Weighted clusters for the spin-1/2 ring-exchange model on an eight-coordinated cubic net, K = −0.2

Spins 1/2 sit on an infinite eight-coordinated cubic net. Its 3D cell has six sites (A1 to A6), and A2(0,−1,0) is A2 shifted by (0,−1,0) cells. Each cell's 24 bonds are equivalent, with J = 1: A1–A2, A1–A2(0,−1,0), A1–A3(0,0,−1), A1–A3(1,0,−1), A1–A4, A1–A4(−1,0,0), A1–A5, A1–A5(0,1,0), A2–A3, A2–A3(0,0,−1), A2–A4(−1,1,0), A2–A4(−1,1,1), A2–A6, A2–A6(0,1,0), A3–A5(−1,1,0), A3–A5(−1,1,1), A3–A6, A3–A6(−1,0,0), A4–A5, A4–A5(0,0,−1), A4–A6(0,0,−1), A4–A6(1,0,−1), A5–A6, A5–A6(0,−1,0).
H = Σ J Sᵢ·Sⱼ + K Σ R counts each bond once, with K = −0.2 and ħ = 1. Each cell has a term R on the rings A1–A2(0,−1,0)–A6–A5, A1–A2–A6–A5(0,1,0), A1–A3(0,0,−1)–A6(0,0,−1)–A4(−1,0,0), A1–A3(1,0,−1)–A6(0,0,−1)–A4, A2–A3(0,0,−1)–A5(−1,1,0)–A4(−1,1,0) and A2–A3–A5(−1,1,0)–A4(−1,1,1). It is the cyclic permutation of the four spins plus its inverse. Bound the ground-state energy per site, e.

Bounds are rounded outwards (lower ones down, upper ones up), and a tiny safety margin can shift even round values. Unless stated otherwise, gaps and percentages come from the printed numbers.

Let c be the mean of ⟨S·S⟩ over the bonds and r that of ⟨R⟩ over the rings. Then e = 4c − 0.2 r. One bond has S·S = −3/4, 1/4 at total spin 0, 1, with levels −0.75, 0.25. R lies between −2 and 2. Term by term, e ≥ −4 × 0.75 − 0.4 = −3.4000.

Any state bounds e from above. These repeat a unit along the given cell vectors, perhaps with commuting or disjoint gates on top, so that interval arithmetic can evaluate them on the infinite lattice.
optimized unit | repeated by | e ≤
six unentangled spins | (1,0,0) (0,1,0) (0,0,1) | −0.525 + 10⁻⁶
one 16-site and one 8-site cluster | (1,1,0) (1,0,−2) (1,−1,0) | −0.6082
one 16-site and one 8-site cluster joined by four 4-site, two 3-site and one 2-site gate | (1,0,1) (1,0,−1) (0,2,0) | −0.6481

For Anderson's cluster bound, spread one cell's total couplings, 24 for c and −1.2 for r, over the matching terms in a cluster, to make an operator W. Averaged over its symmetry copies, ⟨W⟩ = 6e in the ground state, so e ≥ λ/6 for its lowest eigenvalue λ. The weights can be tuned, and other terms added with weights that cancel over equivalent places, since neither changes that average. These are six of 48 clusters tried with tuned weights, each the best trade-off of bound and simplicity in its size range, except IV, picked as a weaker contrast:
I, a square with two of its 16 neighbours: A1, A2, A6, A5(0,1,0), A3, A3(0,0,−1)
II, a square with four of its 16 neighbours: A1, A2, A6, A5(0,1,0), A3, A3(0,0,−1), A1(0,1,0), A6(0,1,0)
III, A1 with its eight neighbours and two further sites: A1, A2, A4, A5, A2(0,−1,0), A3(0,0,−1), A4(−1,0,0), A5(0,1,0), A3(1,0,−1), A6, A6(0,0,−1)
IV, a square with eight of its 16 neighbours: A1, A2, A6, A5(0,1,0), A3, A3(1,0,0), A3(0,0,−1), A3(1,0,−1), A5, A1(0,1,0), A2(0,−1,0), A6(0,1,0)
V, A1 with its eight neighbours and four further sites: A1, A2(0,−1,0), A4(−1,0,0), A2, A3(0,0,−1), A3(1,0,−1), A5(0,1,0), A6(0,0,−1), A4, A5, A6, A2(0,−1,−1), A2(0,0,−1)
VI, a square with ten of its 18 neighbours and two further sites: A1, A2, A6, A5, A2(0,−1,0), A5(0,1,0), A3, A4, A3(0,0,−1), A4(0,0,1), A1(0,0,1), A6(0,0,−1), A3(1,0,0), A4(−1,0,0), A3(1,0,−1), A4(−1,0,1)

The table has certified lower bounds on e, with the number of free weights in brackets. The gap is from a row's best bound to the best trial state's energy, relative to 0.5981, that state's depth below the infinite-temperature energy −0.05.
cluster | sites | bonds | equal weights | tuned weights | added pair terms | added four-site terms | gap | seconds
I | 6 | 8 | −1.4648 | −1.2657 (3) | −1.2580 (5) | −1.2452 (11) | 99.8% | 0.1
II | 8 | 12 | −1.4549 | −1.1286 (6) | −1.0816 (11) | −1.0610 (36) | 69% | 0.2
III | 11 | 20 | −1.1576 | −0.9665 (2) | −0.9486 (4) | −0.9083 (13) | 44% | 0.5
IV | 12 | 20 | −1.3088 | −1.0599 (3) | −1.0426 (6) | −1.0285 (17) | 64% | 1
V | 13 | 24 | −1.1183 | −0.9606 (13) | −0.9373 (34) | not run | 48% | 5
VI | 16 | 32 | −1.1600 | −0.9286 (4) | −0.9129 (13) | not run | 44% | 16
On III, tuned weights close 38% of the gap from −1.1576, added pair terms 3.5% and added four-site terms 7.9%. The 11 sites of III beat the 12 of IV by 0.1202.

Number the sites of VI from 1 to 16. Each row's terms share its weight evenly.
for | terms | equal weight | mean in a ground state of that W | tuned weight
c | 1–2, 1–4, 1–5, 1–6, 2–3, 3–4, 3–5, 3–6 | 6 | 0.076 | 10.15
c | 1–8, 1–9, 1–14, 1–15, 3–7, 3–10, 3–13, 3–16 | 6 | −0.313 | 9.88
c | 2–7, 2–9, 4–8, 4–10, 5–14, 5–16, 6–13, 6–15 | 6 | −0.392 | 4.12
c | 7–11, 8–12, 9–12, 10–11, 11–13, 11–16, 12–14, 12–15 | 6 | −0.319 | −0.15
r | 1–2–3–6, 1–5–3–4 | −0.4 | 1.013 | −0.63
r | 1–9–12–14, 1–15–12–8, 11–7–3–16, 11–13–3–10 | −0.8 | 1.085 | −0.57
Equal weights let c be −0.392 on 2–7 but 0.076 on the equivalent 1–2. Tuning gives these two terms the weights 0.52 and 1.3, and both means become −0.187 in a mixture of the tuned W's lowest states. For total Sᶻ = 0, 1, 2, 3, 4, W's lowest levels are −5.5715, −5.5715, −5.5715, −5.5621, −5.5621, and no other sector goes below the least of them. With these rounded weights, interval Cholesky factorization proves W ≥ −5.5715, so e ≥ −0.9286.

That optimum still tells apart operators that the lattice makes equivalent. Added terms equalize the sets (a), (b) and (c) in turn, each the best of up to four tried, using eight of the nine further free weights.
set | added terms | mean just before its turn | weight
(a) | S·S on 1–3 | 0.081 | −1.01
(a) | S·S on 1–12, 3–11 | 0.088 | −1.11
(a) | S·S on 2–6, 4–5 | 0.210 | 1.12
(a) | S·S on 7–16, 8–15, 9–14, 10–13 | 0.215 | 1
(b) | S·S on 1–7, 1–10, 1–13, 1–16, 3–8, 3–9, 3–14, 3–15 | −0.011 | −0.64
(b) | S·S on 2–11, 2–12, 4–11, 4–12, 5–11, 5–12, 6–11, 6–12 | −0.024 | −0.55
(b) | S·S on 2–13, 2–15, 4–14, 4–16, 5–8, 5–10, 6–7, 6–9 | 0.015 | 0.58
(b) | S·S on 2–14, 2–16, 4–13, 4–15, 5–7, 5–9, 6–8, 6–10 | 0.028 | 0.61
(c) | S·S on 2–5, 4–6 | 0.082 | 0.08
(c) | S·S on 7–9, 8–10, 13–15, 14–16 | 0.040 | −0.21
(c) | S·S on 7–13, 8–14, 9–15, 10–16 | 0.090 | 0.13
The six earlier weights are now 10.44, 10.69, 3.41, −0.54, −0.64, −0.56. With this rounding, W ≥ −5.4779, so e ≥ −0.9130, a gain of 0.0156. With unrounded weights, the three steps bring 76%, 19% and 5% of the gain. The table's −0.9129 comes from a separate certificate, with all 13 free weights tuned to seven decimals.

The best lower bound is the table's entry for III with added four-site terms, whose certificate isn't printed. So −0.9083 ≤ e ≤ −0.6481, which is 0.1231 to 0.3833 below the unentangled state's −0.525. Diagonalizing 18 sites with periods (1,1,−1) (1,0,1) (0,1,1) gives an uncertified −0.7178.
uncertified mean | optimum of cluster III | best trial state | difference × coefficient in e
c | −0.1847 | −0.1499 | 0.1392
r | 0.8477 | 0.2417 | 0.1212
The last column adds up to 0.2604, which differs from cluster III's gap of 0.2602 owing to rounding.

Retuning cluster V, without added terms, at other values of K gives these bounds, beside its uncertified means:
K | e ≥ | c | r
−0.8 | −1.6724 | −0.12 | 1.48
−0.6 | −1.4043 | −0.17 | 1.21
−0.4 | −1.1705 | −0.18 | 1.12
0 | −0.8001 | −0.20 | −0.01
0.2 | −0.9240 | −0.19 | −0.82
0.6 | −1.3319 | −0.16 | −1.14
Used as a trial state at another K, the original ground state has energy e + (r)(K + 0.2), which can't be below that row's bound. Since e ≤ −0.6481, K = 0.2 gives r ≥ (−0.9240 + 0.6481)/0.4 ≥ −0.690 and K = −0.8 gives r ≤ (−1.6724 + 0.6481)/(−0.6) ≤ 1.708.